Density-matrix bounds for the aminomethyl radical (H₂CNH₂) as it twists about C–N, (5e, 5o)

The model geometry is Cs, with these bond lengths in Å: C–N 1.39; C–H1, C–H2 1.09; N–H3, N–H4 1.01. Angles: H1–C–N 116°, H3–N–C 116°. Dihedrals: H1–C–N–H3 40°, H2–C–N–H3 −174°. From there the two halves turn rigidly about C–N, until the dihedral H1–C–N–H3 is θ = 0°, 30°, 60°, 90°, 120°, 150° and 180°. At each point H is the Coulomb Hamiltonian of 5 electrons in the 5 natural orbitals of a doublet CASSCF/cc-pVDZ solution, with 6 inner orbitals kept full. This finite model is defined by its integrals in double precision, and its lower bounds say nothing about the continuum.

Orbitals at 30° (main atomic weights):
1: σ(C–N); N 2p 45%, C 2p 24%, C 2s 19%
2: σ(C–H2); C 2p 44%, H2 1s 41%
3: π*(C–N); C 2p 81%, N 2p 12%
4: σ*(C–H2); H2 1s 48%, C 2s 25%
5: σ*(C–N); C 2p 46%, N 2p 24%

E(θ) is H's lowest doublet eigenvalue, in millihartree (mEh) from −94.594 hartree. The correlation energy will mean its depth below Φ, the high-spin determinant of these orbitals with most weight in that state. How do the lower bounds hold up along this path, and what do they prove about its shape?

Energy bounds are rounded outwards (lower ones down, upper ones up). The gaps and percentages that follow come from the printed numbers, and are rounded up where marked ≤.

⟨H⟩ is linear in the one- and two-electron density matrices (the moments), so its minimum under conditions that every state obeys is a lower bound, here certified in interval arithmetic. The minimizing moments are called the optimum. With annihilators a, occupations n = a†a and their total N, ⟨B†B⟩ ≥ 0 for any linear combination B of monomials aa (D), a†a† (Q) or a†a (G). For aaa (T1) or a†aa (T2), the three-electron terms cancel in ⟨B†B + BB†⟩ ≥ 0. With S_z = S = 1/2, the sum rules are ⟨X(N↑ − 3)⟩ = ⟨X(N↓ − 2)⟩ = ⟨XS₊⟩ = 0 for X = 1 or a†a.

Full CI gives the trial state Ψ, which is numerically exact, so the gaps below are the lower bounds' own slack.
θ | natural occupations | weight of Φ | correlation energy | E ≤
0° | 1.99 1.98 1.00 0.02 0.01 | 0.98 | 34.6 | −30.234
30° | 1.99 1.98 1.00 0.02 0.01 | 0.98 | 34.3 | −34.546
60° | 1.99 1.98 1.00 0.02 0.01 | 0.98 | 34.6 | −33.840
90° | 1.99 1.98 1.00 0.02 0.01 | 0.98 | 35.1 | −28.499
120° | 1.98 1.98 1.00 0.02 0.02 | 0.98 | 35.5 | −23.297
150° | 1.98 1.98 1.00 0.02 0.02 | 0.98 | 35.2 | −24.634
180° | 1.99 1.98 1.00 0.02 0.01 | 0.98 | 34.6 | −29.512

Lower bounds, with each gap as a share of the correlation energy:
θ | DQ | DQG | DQG+T1 | DQG+T1+T2
0° | −62.8 (94%) | −31.171 (2.7%) | −30.274 (0.12%) | −30.236 (≤ 0.0058%)
30° | −67.0 (95%) | −35.472 (2.7%) | −34.585 (0.11%) | −34.547 (≤ 0.0030%)
60° | −66.3 (94%) | −34.800 (2.8%) | −33.878 (0.11%) | −33.841 (≤ 0.0029%)
90° | −61.2 (93%) | −29.506 (2.9%) | −28.539 (0.11%) | −28.501 (≤ 0.0057%)
120° | −56.3 (93%) | −24.320 (2.9%) | −23.338 (0.12%) | −23.298 (≤ 0.0029%)
150° | −57.7 (94%) | −25.630 (2.8%) | −24.676 (0.12%) | −24.636 (≤ 0.0057%)
180° | −62.3 (95%) | −30.460 (2.7%) | −29.553 (0.12%) | −29.513 (≤ 0.0029%)
mean seconds | 0.07 | 0.1 | 0.2 | 1.4

Next is the DQG optimum, uncertified. An eigenvalue is the least value of a condition's mean square over B with coefficients of norm 1 (– if above −10⁻⁵).
θ | DQG gap | largest difference from Ψ's occupations | T1 eigenvalue | T2 eigenvalue | gap closed by T1
0° | 0.937 | 0.0009 | −0.0011 | −0.0017 | 96%
30° | 0.926 | 0.0009 | −0.0011 | −0.0016 | 96%
60° | 0.960 | 0.0009 | −0.0012 | −0.0018 | 96%
90° | 1.007 | 0.0010 | −0.0013 | −0.0019 | 96%
120° | 1.023 | 0.0011 | −0.0013 | −0.0020 | 96%
150° | 0.996 | 0.0011 | −0.0013 | −0.0019 | 96%
180° | 0.948 | 0.0011 | −0.0011 | −0.0017 | 96%

At 30°, Ψ has the leading weights |22100⟩ 0.982, |20120⟩ 0.0061, |02102⟩ 0.0036 (digits are occupations of that point's natural orbitals, in order). The DQG optimum violates T2, for example on orbitals 1 [σ(C–N)], 3 [π*(C–N)], 4 [σ*(C–H2)] and 5 [σ*(C–N)]. Take B₁ = a†₅↓a₄↑a₁↑, B₂ = a†₃↓a₅↑a₃↑ and B₃ = a†₅↓a₅↑a₁↑, with {B₁†, B₂} = 0 (braces are anticommutators).
rounded mean of | Ψ | DQG
{B₁†, B₁} = n₁↑n₄↑(1−n₅↓) + (1−n₁↑)(1−n₄↑)n₅↓ = n₅↓ + n₁↑n₄↑ − n₁↑n₅↓ − n₄↑n₅↓ | 0.01217 | 0.01121
{B₂†, B₂} = n₃↑(1−n₃↓)n₅↑ + (1−n₃↑)n₃↓(1−n₅↑) | 0.00783 | 0.00769
{B₃†, B₃} = n₁↑n₅↑(1−n₅↓) + (1−n₁↑)(1−n₅↑)n₅↓ | 0.00165 | 0.00130
{B₁†, B₃} = [n₁↑(1−n₅↓) − (1−n₁↑)n₅↓]a†₄↑a₅↑ = (n₁↑ − n₅↓)a†₄↑a₅↑ | 0.00373 | 0.00372
{B₂†, B₃} = −[n₅↑ + (1−n₅↑)]a†₃↑a†₅↓a₃↓a₁↑ = −a†₃↑a†₅↓a₃↓a₁↑ | −0.00107 | −0.00144
For B = 2B₁ − B₂ − 5B₃, the last column gives ⟨B†B + BB†⟩ = 4×0.01121 + 0.00769 + 25×0.00130 − 20×0.00372 − 10×0.00144 = −0.00377, against 0.01246 in Ψ. Alone, this 3×3 block gives E ≥ −35.464, closing 0.9% of the gap.

That optimum also violates T1, for example on orbitals 2 [σ(C–H2)], 3 [π*(C–N)], 4 [σ*(C–H2)] and 5 [σ*(C–N)]. Take B₁ = a₄↓a₃↓a₂↑ and B₂ = a₅↓a₃↓a₃↑.
rounded mean of | Ψ | DQG
{B₁†, B₁} = n₂↑n₃↓n₄↓ + (1−n₂↑)(1−n₃↓)(1−n₄↓) = 1 − n₂↑ − n₃↓ − n₄↓ + n₂↑n₃↓ + n₂↑n₄↓ + n₃↓n₄↓ | 0.00193 | 0.00199
{B₂†, B₂} = n₃↑n₃↓n₅↓ + (1−n₃↑)(1−n₃↓)(1−n₅↓) | 0.00024 | −0.00003
{B₁†, B₂} = [n₃↓ + (1−n₃↓)]a†₂↑a†₄↓a₅↓a₃↑ = a†₂↑a†₄↓a₅↓a₃↑ | 0.00050 | 0.00078
The last column's −0.00003 for B₂ is already impossible, and the cross term makes it worse. For B = B₁ − 2B₂, ⟨B†B + BB†⟩ = 0.00199 − 4×0.00003 − 4×0.00078 = −0.00125, against 0.00089 in Ψ. Alone, this 2×2 block gives E ≥ −35.466, closing 0.6% of the gap.

At 120°, where the DQG gap is largest in mEh, Ψ has the leading weights |22100⟩ 0.981, |20120⟩ 0.0061, |02102⟩ 0.0033. The DQG optimum violates T2, for example on orbitals 1 [σ(C–N)], 2 [σ(C–H2)], 3 [C 2p], 4 [σ*(C–H2)] and 5 [σ*(C–N)]. Take B₁ = a†₅↓a₃↑a₁↑, B₂ = a†₄↓a₃↑a₂↑, B₃ = a†₂↓a₄↑a₃↑ and B₄ = a†₁↓a₅↑a₃↑.
rounded mean of | Ψ | DQG
{B₁†, B₁} = n₁↑n₃↑(1−n₅↓) + (1−n₁↑)(1−n₃↑)n₅↓ = n₅↓ + n₁↑n₃↑ − n₁↑n₅↓ − n₃↑n₅↓ | 0.9887 | 0.9885
{B₂†, B₂} = n₂↑n₃↑(1−n₄↓) + (1−n₂↑)(1−n₃↑)n₄↓ | 0.9862 | 0.9870
{B₃†, B₃} = (1−n₂↓)n₃↑n₄↑ + n₂↓(1−n₃↑)(1−n₄↑) | 0.0077 | 0.0071
{B₄†, B₄} = (1−n₁↓)n₃↑n₅↑ + n₁↓(1−n₃↑)(1−n₅↑) | 0.0061 | 0.0056
{B₁†, B₂} = −[n₃↑ + (1−n₃↑)]a†₁↑a†₄↓a₅↓a₂↑ = −a†₁↑a†₄↓a₅↓a₂↑ | 0.0004 | −0.0005
{B₁†, B₃} = [n₃↑ + (1−n₃↑)]a†₁↑a†₂↓a₅↓a₄↑ = a†₁↑a†₂↓a₅↓a₄↑ | −0.0116 | −0.0045
{B₁†, B₄} = [n₃↑ + (1−n₃↑)]a†₁↑a†₁↓a₅↓a₅↑ = a†₁↑a†₁↓a₅↓a₅↑ | −0.0578 | −0.0575
{B₂†, B₃} = [n₃↑ + (1−n₃↑)]a†₂↑a†₂↓a₄↓a₄↑ = a†₂↑a†₂↓a₄↓a₄↑ | −0.0777 | −0.0774
{B₂†, B₄} = [n₃↑ + (1−n₃↑)]a†₁↓a†₂↑a₅↑a₄↓ = a†₁↓a†₂↑a₅↑a₄↓ | −0.0121 | −0.0091
{B₃†, B₄} = −[n₃↑ + (1−n₃↑)]a†₁↓a†₄↑a₅↑a₂↓ = −a†₁↓a†₄↑a₅↑a₂↓ | −0.0001 | −0.0012
For B = B₁ + 2B₂ + 19B₃ + 15B₄, the last column gives ⟨B†B + BB†⟩ = 0.9885 + 4×0.9870 + 361×0.0071 + 225×0.0056 − 4×0.0005 − 38×0.0045 − 30×0.0575 − 76×0.0774 − 60×0.0091 − 570×0.0012 = −0.2508, against 0.2243 in Ψ. Alone, this 4×4 block gives E ≥ −24.264, closing 5.5% of the gap.

That optimum also violates T1, for example on orbitals 1 [σ(C–N)], 2 [σ(C–H2)], 4 [σ*(C–H2)] and 5 [σ*(C–N)]. Take B₁ = a₅↓a₅↑a₂↓, B₂ = a₄↓a₄↑a₂↓ and B₃ = a₅↓a₄↑a₁↓.
rounded mean of | Ψ | DQG
{B₁†, B₁} = n₂↓n₅↑n₅↓ + (1−n₂↓)(1−n₅↑)(1−n₅↓) = 1 − n₂↓ − n₅↑ − n₅↓ + n₂↓n₅↑ + n₂↓n₅↓ + n₅↑n₅↓ | 0.01163 | 0.01078
{B₂†, B₂} = n₂↓n₄↑n₄↓ + (1−n₂↓)(1−n₄↑)(1−n₄↓) | 0.00225 | 0.00262
{B₃†, B₃} = n₁↓n₄↑n₅↓ + (1−n₁↓)(1−n₄↑)(1−n₅↓) | 0.00240 | 0.00179
{B₁†, B₂} = [n₂↓ + (1−n₂↓)]a†₅↑a†₅↓a₄↓a₄↑ = a†₅↑a†₅↓a₄↓a₄↑ | 0.00223 | 0.00267
{B₁†, B₃} = [n₅↓ + (1−n₅↓)]a†₂↓a†₅↑a₄↑a₁↓ = a†₂↓a†₅↑a₄↑a₁↓ | 0.00012 | 0.00122
{B₂†, B₃} = [n₄↑ + (1−n₄↑)]a†₂↓a†₄↓a₅↓a₁↓ = a†₂↓a†₄↓a₅↓a₁↓ | −0.00182 | −0.00192
For B = B₁ − 2B₂ − 2B₃, the last column gives ⟨B†B + BB†⟩ = 0.01078 + 4×0.00262 + 4×0.00179 − 4×0.00267 − 4×0.00122 − 8×0.00192 = −0.00250, against 0.00627 in Ψ. Alone, this 3×3 block gives E ≥ −24.268, closing 5.1% of the gap.

At 180°, Ψ has the leading weights |22100⟩ 0.982, |20120⟩ 0.0053, |02102⟩ 0.0029. The DQG optimum violates T1, for example on orbitals 2 [σ(C–H2)], 4 [σ*(C–H2)] and 5 [σ*(C–N)]. Take B₁ = a₅↓a₅↑a₂↑ and B₂ = a₅↓a₄↑a₂↑.
rounded mean of | Ψ | DQG
{B₁†, B₁} = n₂↑n₅↑n₅↓ + (1−n₂↑)(1−n₅↑)(1−n₅↓) = 1 − n₂↑ − n₅↑ − n₅↓ + n₂↑n₅↑ + n₂↑n₅↓ + n₅↑n₅↓ | 0.00964 | 0.00884
{B₂†, B₂} = n₂↑n₄↑n₅↓ + (1−n₂↑)(1−n₄↑)(1−n₅↓) | 0.00205 | 0.00155
{B₁†, B₂} = [n₂↑n₅↓ − (1−n₂↑)(1−n₅↓)]a†₅↑a₄↑ = −(1 − n₂↑ − n₅↓)a†₅↑a₄↑ | 0.00425 | 0.00411
In the last column the cross term's size exceeds the Cauchy–Schwarz limit √(0.00884×0.00155) = 0.00370. For B = B₁ − 2B₂, ⟨B†B + BB†⟩ = 0.00884 + 4×0.00155 − 4×0.00411 = −0.00140, against 0.00084 in Ψ. Alone, this 2×2 block, the better of two tried, gives E ≥ −30.453, closing 0.7% of the gap.

One point's lower bound and another's upper bound enclose E(120°) − E(30°), which the trial energies put at 11.249.
conditions | at least | at most | width over that
DQG | −24.320 − (−34.546) = 10.226 | −23.297 − (−35.472) = 12.175 | 17%
DQG+T1 | −23.338 − (−34.546) = 11.208 | −23.297 − (−34.585) = 11.288 | 0.71%
DQG+T1+T2 | −23.298 − (−34.546) = 11.248 | −23.297 − (−34.547) = 11.25 | 0.018%
DQG+T1 proves that 30° is the lowest of these points in this orbital space, whereas DQG cannot rule out 60°.